Sums of squares for the gap of a 6-state chain with a matrix-product ground state

On an infinite chain with the states |0⟩, |1⟩, |2⟩, |3⟩, |4⟩, |5⟩, Ω has amplitudes ⋯A(s₁)A(s₂)⋯, where
A(0) = [[0,1,0], [0,0,−1], [0,0,0]]
A(1) = [[1,0,0], [0,1,0], [0,0,−1]]
A(2) = [[0,1,0], [0,0,0], [0,0,0]]
A(3) = [[0,0,0], [1,0,0], [0,−1,0]]
A(4) = [[2,0,0], [0,−2,0], [0,0,−2]]
A(5) = [[0,0,0], [1,0,0], [0,2,0]]
In H = Σhᵢ, each h projects 2 adjacent sites on the kernel of their density matrix in Ω. Bound the bulk gap Δ.

All bounds are rounded outwards (lower ones down, upper ones up). The percentage width comes from the printed bounds, as does the factor after “at least”, which is rounded down.

The entries of A(s₁)A(s₂) give the 2-site states that occur in Ω:
(1,1): |03⟩ + |05⟩ + |11⟩ + 2|14⟩ + |23⟩ + |25⟩ + 2|41⟩ + 4|44⟩
(1,2): |01⟩ − 2|04⟩ + |10⟩ + |12⟩ + |21⟩ − 2|24⟩ + 2|40⟩ + 2|42⟩
(1,3): −|00⟩ − |20⟩
(2,1): |13⟩ + |15⟩ + |31⟩ + 2|34⟩ − 2|43⟩ − 2|45⟩ + |51⟩ + 2|54⟩
(2,2): |03⟩ − 2|05⟩ + |11⟩ − 2|14⟩ + |30⟩ + |32⟩ − 2|41⟩ + 4|44⟩ + |50⟩ + |52⟩
(2,3): |01⟩ + 2|04⟩ − |10⟩ + 2|40⟩
(3,1): −|33⟩ − |35⟩ + 2|53⟩ + 2|55⟩
(3,2): |13⟩ − 2|15⟩ − |31⟩ + 2|34⟩ + 2|43⟩ − 4|45⟩ + 2|51⟩ − 4|54⟩
(3,3): |11⟩ + 2|14⟩ + |30⟩ + 2|41⟩ + 4|44⟩ − 2|50⟩
They span 9 of 36 dimensions. Products of length 2 span all 3×3 matrices and 3 sites have exactly 9 zero-energy states. So on any longer stretch those differ only by their end indices, and Ω is the infinite chain's only one. The range of h, split into the parts P that it does not mix, is the orthogonal complement, spanned by these vectors:
P₁: |02⟩
P₂: |22⟩
P₃: |00⟩ − |20⟩
P₄: |12⟩ − |21⟩; |24⟩ + |42⟩; |01⟩ + |10⟩ + |24⟩; |12⟩ + |21⟩ + |24⟩; |01⟩ − |04⟩ − |10⟩ + |24⟩; |01⟩ − |10⟩ − |24⟩ − |40⟩
P₅: |14⟩ − |41⟩; |23⟩ − |25⟩; |32⟩ − |52⟩; |03⟩ − |23⟩ − |32⟩; |11⟩ − |23⟩ − |30⟩; |03⟩ + |05⟩ − |14⟩ − |50⟩; |05⟩ − |25⟩ + |32⟩ + |52⟩; |05⟩ + |11⟩ − |14⟩ + |30⟩ − |32⟩ − |52⟩; |03⟩ − |05⟩ + |11⟩ + |14⟩ + |23⟩ + |30⟩ + |32⟩ − |44⟩
P₆: |13⟩ − |15⟩ + |31⟩ − |51⟩; |13⟩ − |31⟩ + |34⟩ + |45⟩; |13⟩ − |31⟩ + |43⟩ + |54⟩; |15⟩ + |34⟩ + |43⟩ − |51⟩; |15⟩ − |34⟩ − |43⟩ + |51⟩ − |54⟩; 2|31⟩ + |43⟩
P₇: |33⟩ − |35⟩; |53⟩ − |55⟩; |33⟩ + |35⟩ + |53⟩

The transfer map E(X) = ΣA(s)XA(s)ᵀ is [[5,2,0], [2,5,1], [0,5,5]] on X₁₁,X₂₂,X₃₃, [[−3,−1], [1,3]] on X₁₂,X₂₃ (likewise transposed) and −5 on X₁₃ (likewise transposed). From (x + 5)²(x − 2)(x − 5)(x − 8)(x² − 8)² = 0 its top eigenvalue is λ = 8, with left eigenvector L = diag(2, 3, 1) and right R = diag(2, 3, 5). The next in modulus is 5, so the correlation length is 2.13.

One site has density matrix [[7,0,2,0,0,0], [0,6,0,0,0,0], [2,0,2,0,0,0], [0,0,0,3,0,0], [0,0,0,0,24,0], [0,0,0,0,0,6]]/48. A single mode Σₓe^(ikx)(Oₓ − ⟨O⟩)Ω is orthogonal to Ω, so Δ is at most its energy f/S, where f and S are the Fourier sums over all x of ⟨O₀†HOₓ⟩ and of the connected Cₓ = ⟨O₀†Oₓ⟩. The 9 best distinct bounds from the |s⟩⟨t| (all of these have ⟨O⟩ = 0), with k the best multiple of π/2 or π/3 for each O:
O | C₀, C₁, C₂ | f | k | S | Δ ≤
|0⟩⟨3| | 1/16, 1/128, −5/1024 | 0.0599 + 0.0343 cos k | 2π/3 | 51/784 | 0.658
|0⟩⟨4| | 1/2, 1/32, 11/576 | 0.518 − 0.0419 cos k | 0 | 155/252 | 0.775
|0⟩⟨5| | 1/8, −1/64, 5/512 | 0.1302 + 0.006416 cos k | π | 5/24 | 0.595
|4⟩⟨0| | 7/48, 1/32, 11/576 | 0.1038 + 0.01561 cos k | 0 | 263/1008 | 0.458
|4⟩⟨1| | 1/8, 1/16, 1/64 | 0.08507 + 0.03507 cos k | 0 | 7/24 | 0.412
|4⟩⟨2| | 1/24, −1/48, 1/128 | 0.0295 − 0.0104 cos k | π | 3/28 | 0.373
|4⟩⟨3| | 1/16, −1/96, 19/1152 | 0.0407 − 0.00520 cos k | π | 125/1008 | 0.371
|4⟩⟨5| | 1/8, 1/48, 1/72 | 0.0812 + 0.0104 cos k | 0 | 103/504 | 0.449
|5⟩⟨2| | 1/24, 0, 0 | 0.0469 + (31/1920) cos k | π | 1/24 | 0.739
Optimizing a plane wave of one tensor B that replaces the A's on 1, 2 sites (45, 270 parameters, 0.2 s) gives Δ ≤ 0.0734, 0.0651 at k = π.

Lower bounds. Let εₘ be the least nonzero level of m consecutive terms with open ends. Terms more than 1 apart commute, so their products are ≥ 0, and ‖h‖ ≤ 1. Squaring the block and adding its translates, as Knabe did, then gives Δ ≥ (mεₘ − 1)/(m − 1), which no length below makes positive. More flexibly, a semidefinite program makes Σᵢⱼhᵢhⱼ/(m − |i − j|) − γΣhᵢ/m + Y⊗1 − 1⊗Y ≥ 0 on the block, where Y acts on the excited states of m − 1 terms, within each class of strings that they connect. Over all translates Y cancels and only distant products are missing, so H² ≥ γH and Δ ≥ γ.
m | largest matrix | εₘ ≥ | unknowns in Y | γ | seconds
2 | 56 | 0.2295 | 96 | fails (≈ −0.11) | 0.1
3 | 304 | 0.1862 | 4196 | 0.0128 | 20

What mattered at m = 3. Each version of that inequality is limited by a worst block state (uncertified), whose products at distance 0, 1, … add up to about the best γ, in units of its energy. With Y = 0 it has 24, 52, 24% of its energy on successive terms, whereas Y forces equal shares.
version | % of its energy in the leading parts of h | products by distance | γ
Y = 0 | P₄: 51, P₁: 24, P₃: 17, P₅: 6, the rest: 2 | 1.000, −1.232, 0.042 | none
no products beyond distance 1 | P₄: 57, P₅: 19, P₁: 14, P₃: 7, the rest: 3 | 1.000, −1.062 | none
full | P₆: 33, P₄: 32, P₅: 20, P₇: 7, the rest: 8 | 1.0000, −1.0124, 0.0252 | 0.0128
The best trial state puts 19, <1, 10, 59, 12, <1, ≈0% of its energy in P₁, P₂, P₃, P₄, P₅, P₆, P₇.

So 0.0128 ≤ Δ ≤ 0.0651, a width of 80% of the upper bound. The level ε₃ exceeds Δ by a factor of at least 2.8. A ring of 5 sites has gap 0.0621 (uncertified).